Lowest energy at 4 flux quanta per cell in a hexagonal lattice with plane group p6mm

A spinless charge in the infinite plane has H = (−i∇ − A)² + V, with

V = −0.05 C₁ − 0.05 C₂ − 0.05 C₃
C₁ = cos x + cos y + cos(x − y)
C₂ = cos(2x − y) + cos(x − 2y) + cos(x + y)
C₃ = cos(3x − 2y) + cos(3x − y) + cos(2x − 3y) + cos(2x + y) + cos(x − 3y) + cos(x + 2y)

The coordinates are the phases bᵢ·r of the cell's reciprocal basis, so ∇² = ∂x² + ∂x∂y + ∂y², with energies in units of ħ²b₁²/2m. Reciprocal vectors G = (h, j) have integer entries, and |G|² = h² + hj + j². Lengths are in units of 1/b₁. The field B = curl A is uniform, and B times the cell's area is 2π × 4. Bound the bottom E₀ of the spectrum.

Bounds are rounded outwards (lower ones down, upper ones up) unless marked ≈, and the factors exp(−X/2) and √(1 − exp(−X)) below are rounded up. Percentages come from the printed numbers.

The cell's area is 4π²/√0.75, so B ≈ 0.551329, and without V the Landau levels are (2n + 1)B. Term by term, V ≥ v = −(0.05×3 + 0.05×3 + 0.05×6) = −0.6. Hence E₀ ≥ B + v ≥ −0.0487. By the diamagnetic inequality, E₀ is also at least its value with no field, which plane waves put above −0.0071. To mix the two, let K = (−i∇ − A)² ≥ B and write H = 0.8K + (0.2K + V). The bracket is at least the bottom of −0.2∇² + V, which plane waves put above −0.0687. So E₀ ≥ 0.8B − 0.0687 ≥ 0.3723, better than either.

Let P project on the lowest Landau level. It turns a wave exp(iG·r) into exp(−X/2) times a unitary, with X = |G|²/2B. These are the waves of V and V²:

wave | G² | sum of coefficients' sizes ≤ | X | exp(−X/2) ≤
C₁ | 1 | 3 | 0.907 | 0.636
C₂ | 3 | 3 | 2.72 | 0.257
C₃ | 7 | 6 | 6.35 | 0.042
C₄ = cos 2x + cos 2y + cos(2x − 2y) | 4 | 3 | 3.628 | 0.164
C₅ = cos 3x + cos 3y + cos(3x − 3y) | 9 | 3 | 8.16 | 0.017
C₆ = cos(4x − 2y) + cos(2x − 4y) + cos(2x + 2y) | 12 | 3 | 10.9 | 0.005
C₇ = cos(4x − 3y) + cos(4x − y) + cos(3x − 4y) + cos(3x + y) + cos(x − 4y) + cos(x + 3y) | 13 | 6 | 11.8 | 0.003
C₈ = cos 4x + cos 4y + cos(4x − 4y) | 16 | 3 | 14.5 | 0.001
C₉ = cos(5x − 3y) + cos(5x − 2y) + cos(3x − 5y) + cos(3x + 2y) + cos(2x − 5y) + cos(2x + 3y) | 19 | 6 | 17.2 | 0.001
C₁₀ = cos(5x − 4y) + cos(5x − y) + cos(4x − 5y) + cos(4x + y) + cos(x − 5y) + cos(x + 4y) | 21 | 6 | 19.0 | 0.001
C₁₁ = cos 5x + cos 5y + cos(5x − 5y) | 25 | 3 | 22.7 | 0.001
C₁₂ = cos(6x − 3y) + cos(3x − 6y) + cos(3x + 3y) | 27 | 3 | 24.5 | 0.001
C₁₃ = cos(6x − 4y) + cos(6x − 2y) + cos(4x − 6y) + cos(4x + 2y) + cos(2x − 6y) + cos(2x + 4y) | 28 | 6 | 25.4 | 0.001

So ‖PVP‖ ≤ 0.15×0.636 + 0.15×0.257 + 0.3×0.042 = 0.14655. Each wave leaks out of the level with amplitude √(1 − exp(−X)), so the squared coupling to higher levels is at most (0.15×0.773 + 0.15×0.967 + 0.3×1)² ≤ 0.3148. It's also at most ‖PV²P‖, and
V² = 0.015 + 0.015 C₁ + 0.0125 C₂ + 0.01 C₃ + 0.01625 C₄ + 0.0075 C₅ + 0.00875 C₆ + 0.005 C₇ + 0.0075 C₈ + 0.0025 C₉ + 0.0025 C₁₀ + 0.0025 C₁₁ + 0.0025 C₁₂ + 0.00125 C₁₃
makes that at most 0.015 + 0.045×0.636 + 0.0375×0.257 + 0.06×0.042 + 0.04875×0.164 + 0.0225×0.017 + 0.02625×0.005 + 0.03×0.003 + 0.0225×0.001 + 0.015×0.001 + 0.015×0.001 + 0.0075×0.001 + 0.0075×0.001 + 0.0075×0.001 ≤ 0.0645. The two blocks of H are at least B − 0.14655 ≥ 0.40477 and 3B + v ≥ 1.05398. The 2×2 matrix with that diagonal and squared coupling 0.0645 gives E₀ ≥ 0.3172, which is no improvement. From above, the level's Gaussian state damps each wave by exp(−X). Centred at (0, 0)π, where C₁ ≈ 3.00, C₂ ≈ 3.00 and C₃ ≈ 6.00, it gives E₀ ≤ 0.4804.

The unitaries for (1, 0) and (0, 1) commute up to exp(±2πi × 1/4), so they reduce to 4×4 clock and shift matrices, times phases exp(iθ₁) and exp(iθ₂). Now let P keep N levels. At each θ, Ritz's method gives an upper bound. Any E < (2N + 1)B + v is a lower one if no eigenvalue falls below it on subtracting [PV²P − (PVP)²]/[(2N + 1)B + v − E] (Schur). The best state's energy is stationary in θ, so a grid of half-spacing δ misses it by at most ½Σ|V(G)|(|h| + |j|)²δ² ≈ 3.20δ², an allowance that the lower bounds include.

N | (2N + 1)B + v | E₀ ≥ | E₀ ≤ | width/(B − E₀) | allowance for θ | time
1 | 1.05 | 0.4268 | 0.4772 | 58% | 0.00068 | 1.1 s
2 | 2.16 | 0.4547 | 0.4720 | 20% | 0.00068 | 1.2 s
4 | 4.36 | 0.4621 | 0.4670 | 5.6% | 0.00068 | 1.4 s
8 | 8.77 | 0.4637 | 0.4650 | 1.5% | 0.00068 | 2.6 s
20 | 22.00 | 0.46383 | 0.46451 | 0.78% | 0.00068 | 10 s

So 0.46383 ≤ E₀ ≤ 0.46451, and the lattice lowers the energy by between 0.08681 and 0.08750. The lowest level's upper bound alone finds 85% of the proved 0.08681. At other fields:

flux quanta | B | E₀ | B − E₀
0 | 0 | [−0.0071, −0.0070] | [0.0070, 0.0071]
2 | 0.27566 | [0.2317, 0.2345] | [0.0411, 0.0440]
4 | 0.551329 | [0.46383, 0.46451] | [0.08681, 0.08750]
8 | 1.10266 | [0.9428, 0.9430] | [0.1596, 0.1599]